Cutting isobenzofuran into fragments: lower bounds in the Hubbard model

The molecule is C₈H₆O, with the SMILES c1ccc2cocc2c1. Its nine heavy atoms, numbered in that order, have one π orbital each, and the 10 bonds are 1–2–…–9, 1–9 and 4–8. The Hamiltonian is H = −t Σ hᵢⱼ + Σ εᵢnᵢ + U Σ nᵢ↑nᵢ↓, where hᵢⱼ = Σσ (c†ᵢσ cⱼσ + h.c.) hops along a bond. Here t = 1 and U = 2, so energies are in units of t. The site energy εᵢ is −3 on oxygen 6, and 0 elsewhere.

We bound E₀, the lowest energy of this finite lattice model with 10 π electrons, using interacting pieces of at most six atoms.

Bounds are rounded outwards (lower ones down, upper ones up), unless marked “about”. Gaps and percentages come from the printed numbers.

From above, the best determinant found, which breaks spin symmetry with |n↑ − n↓| up to 0.24, gives −10.993 and a Lanczos vector of spin 0 over 15,876 determinants gives E₀ ≤ −11.561, with a hopping energy of −11.0. For a lower bound, put xᵢ = nᵢ − 1 and qᵢ = xᵢ²/2. Since Σxᵢ = 1, the on-site terms equal 2Σqᵢ − 3x₆ − 2, and any multiple μ(Σxᵢ − 1) can be subtracted. If H is cut into pieces, E₀ is at least the sum of their lowest eigenvalues, each taken over all electron numbers N and spins S (Anderson's bound).

Start with the pentagons and hexagons. Each term is shared equally among those of the two pieces that contain it. Here μ = 0.6, which leaves a constant of −1.4.

piece | how many | N, S | energy ≥
−(h₁₂ + h₁₉ + h₂₃ + h₃₄ + h₈₉) − 0.5h₄₈ + 2(q₁ + q₂ + q₃ + q₉) + q₄ + q₈ − 0.6(x₁ + x₂ + x₃ + x₉) − 0.3(x₄ + x₈) | 1 | 6, 0 | −5.242
−(h₄₅ + h₅₆ + h₆₇ + h₇₈) − 0.5h₄₈ + q₄ + q₈ + 2(q₅ + q₆ + q₇) − 0.3(x₄ + x₈) − 0.6(x₅ + x₇) − 3.6x₆ | 1 | 6, 0 | −6.202

So E₀ ≥ −1.4 − 5.242 − 6.202 = −12.844. The pieces' ground states disagree: ⟨h₄₈⟩ is 0.74 in {4, 5, 6, 7, 8} but 0.96 in {1, 2, 3, 4, 8, 9} (the symmetry-averaged trial state has 0.91). Moving a little of a term to the piece where it contributes the higher energy raises the sum.

The next table tunes the shares, then adds a free-electron piece that spans the whole graph (its minimum is −Σ|one-electron levels|), and then lets overlapping pieces trade terms Sᵢ·Sⱼ, xᵢxⱼ and longer hops that cancel in the sum. Each entry has its own tuned μ.

pieces | how many | atoms in each | equal | tuned | free piece | trades | gap/hopping energy | seconds
bonds | 10 | 2 | −17.896 | −17.574 | −13.825 | −13.825 | 21% | 0.5
stars (an atom and its neighbours) | 9 | 3–4 | −13.485 | −12.484 | −12.459 | −12.320 | 6.9% | 1.2
connected triples | 13 | 3 | −14.036 | −13.372 | −12.807 | −12.629 | 9.7% | 1.2
pentagons and hexagons | 2 | 5–6 | −12.841 | −12.800 | −12.292 | −12.134 | 5.2% | 3.0
connected sets of four | 19 | 4 | −13.768 | −12.253 | −12.250 | −11.924 | 3.3% | 4.1
bonds with all their neighbours | 10 | 4–6 | −12.986 | −12.133 | −12.132 | −11.775 | 1.9% | 10

For the bonds with all their neighbours, the three steps remove 60%, 0.1% and 25% of the equal shares' gap. The connected sets of four end above the pentagons and hexagons, although the latter have up to six atoms. Without the free piece, the tuned bonds do worse than simply dropping U, which gives about −16.79.

Here is a whole certificate on the bonds with all their neighbours, with the shares from the column “tuned” rounded. Here μ = 0.37, which leaves a constant of −1.63. One piece is left with no terms. Copies are images under the symmetry (1↔2, 3↔9, 4↔8, 5↔7). A piece's slack is its mean in the symmetry-averaged trial state less its bound.

piece | copies | N, S | energy ≥ | slack
−0.31h₁₂ − 0.76h₂₃ − 0.33h₃₄ + 0.19q₁ + 1.12q₂ + 1.77q₃ + 0.07q₄ − 0.1x₁ − 0.14x₂ − 0.23x₃ − 0.12x₄ | 2 | 5, 1/2 | −1.325 | 0.136
−0.38h₁₂ − 0.24(h₁₉ + h₂₃) + 0.69(q₁ + q₂) + 0.22(q₃ + q₉) − 0.13(x₁ + x₂) − 0.14(x₃ + x₉) | 1 | 5, 1/2 | −0.838 | 0.063
−0.01h₈₉ + 0.01(q₈ + q₉) | 2 | 2, 0 | −0.016 | 0.010
−0.66h₃₄ − 0.93h₄₅ − 0.5h₄₈ − 0.46h₅₆ + 1.95q₄ + 1.51q₅ + 0.34q₆ − 0.24x₄ − 0.23x₅ − 0.65x₆ | 2 | tie, 5 to 7 electrons | −2.499 | 0.101
−0.07h₄₅ − 0.3h₅₆ − 0.24h₆₇ − 0.03q₄ + 0.39q₅ + 0.66q₆ + 0.1q₇ − 0.01x₄ − 0.08x₅ − 1.035x₆ − 0.06x₇ | 2 | 6, 0 | −1.006 | 0.020

So E₀ ≥ −1.63 − 2×1.325 − 0.838 − 2×0.016 − 2×2.499 − 2×1.006 = −12.160. The slacks of all copies add up to 0.597, which is this certificate's gap up to rounding, and 46% of that lies in the piece on {1, 2, 3, 4} and its image. The best entry in the table of all the cuts gives −11.775 ≤ E₀ ≤ −11.561.